Bose–Bose mixture on the stacked kagome lattice at filling 1/2 + 1/2

Each site of the infinite stacked kagome lattice (kagome layers directly above one another) holds any number of bosons a and b, with n = n_a + n_b. A site has 4 in-plane bonds and 2 interlayer bonds.
H = −Σ_in-plane K_ij − ½ Σ_interlayer K_ij + Σ u_i, with K_ij = a_i†a_j + b_i†b_j + h.c. and u = 6n_a(n_a − 1) + 6n_b(n_b − 1) − 6n_a n_b.
Bound e, the lowest energy per site at mean density ⟨n_a⟩ = 1/2 and ⟨n_b⟩ = 1/2.

Bounds and percentage ranges are rounded outwards (lower ends down, upper ends up). Gaps and other percentages come from the printed numbers.

Anderson's bound writes H as a sum of overlapping cluster Hamiltonians h, each at least its lowest level. A chemical potential handles the density: replacing u by v = u + 5.1n shifts e by 5.1. Each h conserves N = Σ n, so small N can be diagonalized (levels at or near the minimum are rounded down, to certified floors). For the tail of large N, h is bounded by a sum of one-site floors, since ±K_ij ≤ n_i + n_j, and minimizing over the composition gives u ≥ (3/2)n² − 6n.
An in-plane bond has h = −K₁₂ + 0.2(v₁ + v₂). On |a, b⟩, |ab, 0⟩ (symmetrized) it is [2.04, −2; −2, 0.84]. For N = 0…7 the lowest levels, with their (N_a, N_b), are 0, 0.02 (1, 0), −0.6481 (1, 1), −0.338 (2, 1), −0.638 (2, 2), 0.277 (3, 2), 0.584 (3, 3), 2.039 (4, 3). For whole n the floor is 0.3n² − 1.18n ≥ n − 3.92 on each end, so h ≥ N − 7.84, which is at least 0.16 from N = 8 on.
An interlayer bond has 1/2 times the h of an in-plane bond.
So e ≥ −5.1 + 2 × (−0.6481) − 0.3241 ≥ −6.721.

Trial states bound e from above. The best Gutzwiller product of one-site states that was found has probabilities P(0), P(1), … ≈ 0.357, 0.342, 0.251, 0.045, 0.005, <0.001, … with |⟨a⟩| = 0.64 and |⟨b⟩| = 0.64. From its unrounded amplitudes, on-site energy −1.1725 and hopping −4.0916 give e ≤ −5.264. Products of clusters of 2 sites, holding 1/4 of the in-plane bonds, give −5.283.

In the table, a cluster's bonds first have equal weights within a class, each with its share of its ends. Then each u, n_a, n_b and bond gets its own weight. The chemical potential is optimized for every entry. Sectors up to the listed N (lower for a row's smaller clusters) are certified one by one, on symmetric states, which hold the lowest level by Perron–Frobenius. Gaps from the reweighted bounds to −5.283 are relative to T = 4.09, the size of the hopping energy in the cluster product.
clusters | sites | N ≤ | states in the largest sector | e ≥ (equal) | e ≥ (reweighted) | gap | seconds
bonds | 2, 2 | 18 | 50 | −6.721 | −6.721 | 35% | 2
pairs of adjacent bonds of one class | 3, 3 | 13 | 512 | −6.114 | −6.096 | 20% | 6
triangles + interlayer bonds | 3, 2 | 13 | 176 | −6.207 | −6.188 | 22% | 1
4-rings | 4 | 16 | 6825 | −6.125 | −6.125 | 21% | 6

Once averaged over the lattice's symmetries, a state has the same ⟨n⟩, ⟨u⟩ and ⟨K⟩ throughout each class, and reweighting exploits that. The optimum of the equally weighted pairs of adjacent bonds of one class has these uncertified averages:
part | averages | its best share of the class's u or K
α: 1 site of degree 2 | ⟨n⟩ = 0.99, ⟨u⟩ = −1.53 | 0.51
β: 2 sites of degree 1 | ⟨n⟩ = 0.94, ⟨u⟩ = −1.64 | 0.29
2 in-plane bonds α–β | ⟨K⟩ = 1.73 | 1.00
γ: 1 site of degree 2 | ⟨n⟩ = 1.13, ⟨u⟩ = −1.66 | 0.13
δ: 2 sites of degree 1 | ⟨n⟩ = 1.17, ⟨u⟩ = −2.07 | 0.07
2 interlayer bonds γ–δ | ⟨K⟩ = 2.03 | 1.00
After reweighting, ⟨u⟩ = −1.62 on sites, ⟨K⟩ = 1.79 on in-plane bonds and ⟨K⟩ = 1.79 on interlayer bonds. Leaving the weights of n or of u unoptimized gives −6.112 or −6.113. With all weights free, also making equivalent sites agree on every P(n) up to n = 4 gives −6.087. Thus −6.087 ≤ e ≤ −5.283, and the Gutzwiller bound is too high by 0.46% to 21% of T.

With the hopping scaled by s, using reweighted pairs of adjacent bonds of one class:
s | e ≥ | Gutzwiller e ≤
1/4 | −3.270 | −2.999
1/2 | −4.019 | −3.446
3/4 | −5.007 | −4.284
5/4 | −7.235 | −6.317
3/2 | −8.404 | −7.415
2 | −10.792 | −9.693
As e is concave in s, the true hopping energy at s = 1 is at least (−10.792 + 5.283)/1 = −5.509 and at most (−5.283 + 3.27)/0.75 = −2.684.